The mixture A₅B₃C₃ in a two-dimensional trap, with Coulomb forces

Five bosons A of mass 4, three bosons B of mass 4 and three bosons C of mass 1 move in ℝ², each with p²/2m + ½mx² (ħ = ω = 1). A pair at distance r has V = 1/r for AA, V = 0.5/r for AB, V = 1.5/r for AC, V = 0.25/r for BB, V = 0.75/r for BC and V = 2.25/r for CC. E is the ground-state energy.

Bounds, including those on the pairs' levels, are rounded outwards (lower ones down, upper ones up). The gap and its percentage come from the printed numbers.

The total mass is 20 + 12 + 3 = 35. Post's identity makes H − 1 a sum of pair terms ½wp² + ½kr² + V, with k = mm′/35 and w = (m + m′)²/(35mm′). Bazley's projection certifies their levels.
pair | number | k | w | √(wk) | first order | level ≥
AA | 10 | 16/35 | 4/35 | 0.2286 | 0.2286 + 2.5066 | 1.3512
AB | 15 | 16/35 | 4/35 | 0.2286 | 0.2286 + 1.2533 | 0.9219
AC | 15 | 4/35 | 5/28 | 0.1429 | 0.1429 + 2.3780 | 1.0765
BB | 3 | 16/35 | 4/35 | 0.2286 | 0.2286 + 0.6267 | 0.6488
BC | 9 | 4/35 | 5/28 | 0.1429 | 0.1429 + 1.1890 | 0.7229
CC | 3 | 1/35 | 4/35 | 0.05714 | 0.0571 + 2.8200 | 0.8366
So E ≥ 1 + 10 × 1.3512 + 15 × 0.9219 + 15 × 1.0765 + 3 × 0.6488 + 9 × 0.7229 + 3 × 0.8366 = 55.4503.

The internal kinetic energy of A₅, B₃ and C₃ can be reshared, since any normalized mix of pᵢ − P/N, pⱼ − P′/N′ and two species' relative momentum is conjugate to r, with P and P′ their total momenta. A share s from N bosons of total mass M gives like pairs w = 4s/M, and n unlike pairs √w = Σ√(s(N − 1)²/Mn) + √((M + M′)²/35MM′n). A gives 0.58 (was 4/7) to AA, 0.33 (was 12/35) to AB and 0.09 (was 3/35) to AC; B gives 0.59 (was 4/7) to AB, 0.32 (was 12/35) to BB and 0.09 (was 3/35) to BC; C gives 0.57 (was 4/7) to AC, 0.34 (was 12/35) to BC and 0.09 (was 3/35) to CC (1.2 s to optimize).
pair | w, rounded down | √(wk) | first order | level ≥
AA | 0.58 × 1/5 ≥ 0.11600 | 0.2303 | 0.2303 + 2.4973 | 1.3527
AB | [√(0.33 × 4/75) + √(0.59 × 1/45) + √(64/7875)]² ≥ 0.11378 | 0.2281 | 0.2281 + 1.2547 | 0.9215
AC | [√(0.09 × 4/75) + √(0.57 × 4/45) + √(529/31500)]² ≥ 0.17974 | 0.1433 | 0.1433 + 2.3741 | 1.0769
BB | 0.32 × 1/3 ≥ 0.10666 | 0.2208 | 0.2208 + 0.6376 | 0.6427
BC | [√(0.09 × 1/27) + √(0.34 × 4/27) + √(5/252)]² ≥ 0.17895 | 0.1430 | 0.1430 + 1.1884 | 0.7230
CC | 0.09 × 4/3 ≥ 0.12000 | 0.05855 | 0.0586 + 2.7858 | 0.8379
Now E ≥ 1 + 10 × 1.3527 + 15 × 0.9215 + 15 × 1.0769 + 3 × 0.6427 + 9 × 0.7230 + 3 × 0.8379 = 55.4518.

From above take exp(−½Σar²), with a = 0.0532 for AA, 0.172 for AB, 0.0114 for AC, 0.215 for BB, 0.0804 for BC and −0.0595 for CC. A pair has ⟨r²⟩ = R and ⟨1/r⟩ = √(π/R), where R is its resistance in a network of conductances a. Modes within A have stiffness 5 × 0.0532 + 3 × 0.172 + 3 × 0.0114 = 0.8162, within B have stiffness 5 × 0.172 + 3 × 0.215 + 3 × 0.0804 = 1.7462 and within C have stiffness 5 × 0.0114 + 3 × 0.0804 − 3 × 0.0595 = 0.1197. Energies are rounded up.
pair | R | (1/2)a(1/m + 1/m′) | (1/2)kR | ⟨V⟩ | all such pairs
AA | 2/0.8162 ≈ 2.4504 | 0.0133 | 0.5601 | 1.1323 | 17.0570
AB | (4/5)/0.8162 + (2/3)/1.7462 + 1/2.7183 ≈ 1.7298 | 0.0430 | 0.3954 | 0.6739 | 16.6845
AC | (4/5)/0.8162 + (2/3)/0.1197 + 1/0.7361 ≈ 7.908 | 0.0072 | 0.4519 | 0.9455 | 21.0690
BB | 2/1.7462 ≈ 1.1453 | 0.0538 | 0.2618 | 0.4141 | 2.1891
BC | (2/3)/1.7462 + (2/3)/0.1197 + 1/0.8840 ≈ 7.0825 | 0.0503 | 0.4048 | 0.4996 | 8.5923
CC | 2/0.1197 ≈ 16.708 | −0.0595 | 0.2387 | 0.9757 | 3.4647
With the centre of mass, E ≤ 70.0566.

So 55.4518 ≤ E ≤ 70.0566. The gap 14.6048 is 33% of the trial state's Σ|⟨V⟩| = 44.3, and resharing gained little. Gaussians of the unrounded widths overshoot the reshared levels by totals of 3.6337 for AA, 2.7103 for AB, 4.9780 for AC, 0.2393 for BB, 1.7463 for BC and 1.1403 for CC, leaving 0.1569 for the trial state's extra kinetic energy and rounding.

Scaling every V gives:
V for AB | A's share to AB | Post | reshared | upper
0.1/r | 0.34 | 24.893 | 24.896 | 27.372
2/r | 0.34 | 125.343 | 125.344 | 171.960